Lattice gas on the breathing kagome lattice, with a hard core, V₂, V₃ and V₄

The infinite breathing kagome lattice has sites (0,0), (2,0), (0,2), repeated with periods (5,0) and (0,5), with metric R² = x² + xy + y². Each site has an occupation n = 0 or 1, and H = Σ V nᵢnⱼ, counting each pair once, with couplings labelled by symmetry class. No two particles may form a pair of class 1.

class | R² | example | pairs per site
1 | 4 | (0,0) to (2,0) | 1
2 | 9 | (−3,0) to (0,0) | 1
3 | 19 | (−3,0) to (0,2) | 2
4 | 25 | (0,0) to (5,0) | 2

Bound the least energy per site E₀ at each density θ from 0 to close packing, for (V₂, V₃, V₄) = (8, 8, 3), (2, 1, 1), (6, 3, 1) and (8, 1, 3).

With spatial averages θ = ⟨n⟩ and P = ⟨nᵢnⱼ⟩, the energy per site is E = V₂P₂ + 2V₃P₃ + 2V₄P₄. An inequality that holds in every state of a small cluster can be averaged over all the cluster's symmetry images. That makes it a linear constraint on these moments in any configuration, periodic or not. Below, a, b, c, … are the values on a cluster's sites, in order, and brackets give the classes of their pairs. Coexisting domains of two structures attain the chord between their points (θ, E). Kanamori's method proves a chord to be E₀ by writing E minus the chord as a sum of nonnegative terms.

For (8, 8, 3), E = 8P₂ + 16P₃ + 6P₄. A search of periodic cells suggests these structures, with moments (θ, P₂, P₃, P₄):
I: the empty lattice; (0, 0, 0, 0); E = 0
II: particles only at (7,−5), (0,0), (7,0), (7,5), (0,7), with periods (15,0), (0,15) (27-site cell); (5/27, 0, 0, 0); E = 0
III: particles only where 3x + y ≡ 0, 7 mod 15 (9-site cell); (2/9, 0, 0, 1/18); E = 1/3
IV: particles only at (0,−13), (5,−5), (−3,0), (0,0), (7,0), (7,5), (−5,7), (0,7), (0,10), with periods (10,10), (−10,20) (36-site cell); (1/4, 1/12, 0, 0); E = 2/3
V: particles only where 2x − y ≡ 0, 3, 14, 19, 20, 28 mod 35 (21-site cell); (2/7, 1/7, 0, 0); E = 8/7
VI: particles only where x ≡ 2 mod 5 (3-site cell); (1/3, 0, 0, 1/3); E = 2

Chord I–II is exact, as E = 8P₂ + 16P₃ + 6P₄ ≥ 0.
On the 14-site cluster a (5,−3), b (−3,0), c (0,0), d (2,0), e (5,0), f (7,0), g (0,2), k (5,2), l (−5,5), m (−3,5), o (0,5), p (2,5), r (5,5), s (0,7), add these lines, whose means follow the arrows:
  −(b + c + l + m) − 2(a + e + f + k + p + r + s) − 3(d + g + o) → −27θ
  3(go + kp) + 2(ad + ae + de + gm + kr + mo + pr) + bc → 21P₂
  2(ac + af + ep + fr + ms + rs) + bg + cm + dk + do + gl + ko → 18P₃
  2(ag + df + er + fp + gs + or) + ak + bd + co + dm + ks + lo → 18P₄
  dl + ls − (ck + cp) → 0, in a further class 5, with R² = 39
  ab + bo − (em + km) → 0, in a further class 6, with R² = 49
Over 1,536 allowed states the least sum is −5, so L₁ = 5 − 27θ + 21P₂ + 18P₃ + 18P₄ ≥ 0.
Chord II–III is exact, as E − (9θ − 5/3) = (1/3)L₁ + P₂ + 10P₃ ≥ 0.
On the 5-site cluster a (0,−3), b (−3,0), c (0,0), d (2,0), e (0,2) [cd, ce, de excluded; ab, ac, bc in class 2; ad, be in 3; ae, bd in 4], the integer N = a+b+c+d+e has ⟨N⟩ = 5θ and ⟨N²⟩ = 5θ + 6P₂ + 4P₃ + 4P₄, so (N−1)(N−2) ≥ 0 gives L₂ = 1 − 5θ + 3P₂ + 2P₃ + 2P₄ ≥ 0.
Chord III–IV is exact, as E − (12θ − 7/3) = (1/6)L₁ + (3/2)L₂ + 10P₃ ≥ 0.
Chord IV–V is exact, as E − ((40/3)θ − 8/3) = (8/3)L₂ + (32/3)P₃ + (2/3)P₄ ≥ 0.
On a (−3,0), b (0,0), c (2,0), d (0,2) [bc, bd, cd excluded; ab in 2; ad in 3; ac in 4], N = a+b+c+d has ⟨N⟩ = 4θ and ⟨N²⟩ = 4θ + 2P₂ + 2P₃ + 2P₄, so (N−1)(N−2) ≥ 0 gives L₃ = 1 − 4θ + P₂ + P₃ + P₄ ≥ 0.
Chord V–VI is exact, as E − (18θ − 4) = 2L₂ + 2L₃ + 10P₃ ≥ 0.
On (0,0), (2,0), (0,2) [all pairs excluded], only one particle fits, so L₄ = 1 − 3θ ≥ 0.
Also 1/3 − θ = (1/3)L₄, so VI is close-packed.

So at chemical potential μ the ground state has θ = 5/27 for 0 < μ < 9, θ = 2/9 for 9 < μ < 12, θ = 1/4 for 12 < μ < 40/3 and θ = 2/7 for 40/3 < μ < 18. A linear program at fixed θ also bounds E₀, starting from the range that the one-site moment leaves each term alone (Fréchet's inequalities). The table gives its bound at the θ of II, III, IV, V and VI as larger clusters are admitted, and the worst gap there, relative to |E| = 2 of VI.

θ | 5/27 | 2/9 | 1/4 | 2/7 | 1/3 | gap
each term alone (Fréchet) | 0 | 0 | 0 | 0 | 0 | 100%
plus L on ≤ 3 sites | 0 | 0 | 0 | 0 | 0 | 100%
plus L on ≤ 4 sites | 0 | 0 | 0 | 6/7 | 2 | 33%
plus L on ≤ 5 sites | 0 | 8/27 | 2/3 | 8/7 | 2 | 1.9%
plus L on ≤ 14 sites | 0 | 1/3 | 2/3 | 8/7 | 2 | 0

For (2, 1, 1), E = 2P₂ + 2P₃ + 2P₄. The candidates are:
I: θ = 0, E = 0
II: θ = 5/27, E = 0
IV: θ = 1/4, E = 1/6
V: θ = 2/7, E = 2/7
VI: θ = 1/3, E = 2/3

Chord I–II is exact, as E = 2P₂ + 2P₃ + 2P₄ ≥ 0.
Chord II–IV is exact, as E − ((18/7)θ − 10/21) = (2/21)L₁ + (2/7)P₃ + (2/7)P₄ ≥ 0.
Chord IV–V is exact, as E − ((10/3)θ − 2/3) = (2/3)L₂ + (2/3)P₃ + (2/3)P₄ ≥ 0.
Chord V–VI is exact, as E − (8θ − 2) = 2L₃ ≥ 0.
So θ = 5/27 for 0 < μ < 18/7, θ = 1/4 for 18/7 < μ < 10/3 and θ = 2/7 for 10/3 < μ < 8. At θ = 1/3 the linear program's bound, with Fréchet's inequalities always kept, drops from 2/3 to 4/9 without L₃. No other single L matters there.

For (6, 3, 1), E = 6P₂ + 6P₃ + 2P₄. The candidates are:
I: θ = 0, E = 0
II: θ = 5/27, E = 0
III: θ = 2/9, E = 1/9
VI: θ = 1/3, E = 2/3

Chord I–II is exact, as E = 6P₂ + 6P₃ + 2P₄ ≥ 0.
Chord II–III is exact, as E − (3θ − 5/9) = (1/9)L₁ + (11/3)P₂ + 4P₃ ≥ 0.
Chord III–VI is exact, as E − (5θ − 1) = L₂ + 3P₂ + 4P₃ ≥ 0.
So θ = 5/27 for 0 < μ < 3 and θ = 2/9 for 3 < μ < 5.

For (8, 1, 3), E = 8P₂ + 2P₃ + 6P₄. The candidates are:
I: θ = 0, E = 0
II: θ = 5/27, E = 0
VII: particles only at (−3,−5), (5,−5), (0,0), (−5,2), (5,2), (−3,5), with periods (15,0), (0,15) (27-site cell); (2/9, 0, 1/18, 0); E = 1/9
VIII: particles only where x − y ≡ 0, 7, 8 mod 15 (9-site cell); (1/3, 0, 1/3, 0); E = 2/3

Chord I–II is exact, as E = 8P₂ + 2P₃ + 6P₄ ≥ 0.
Chord II–VII is exact, as E − (3θ − 5/9) = (1/9)L₁ + (17/3)P₂ + 4P₄ ≥ 0.
Chord VII–VIII is exact, as E − (5θ − 1) = L₂ + 5P₂ + 4P₄ ≥ 0.
So θ = 5/27 for 0 < μ < 3 and θ = 2/9 for 3 < μ < 5.

The searches whose results were kept took 0.2 s, with candidate clusters and inequalities already listed.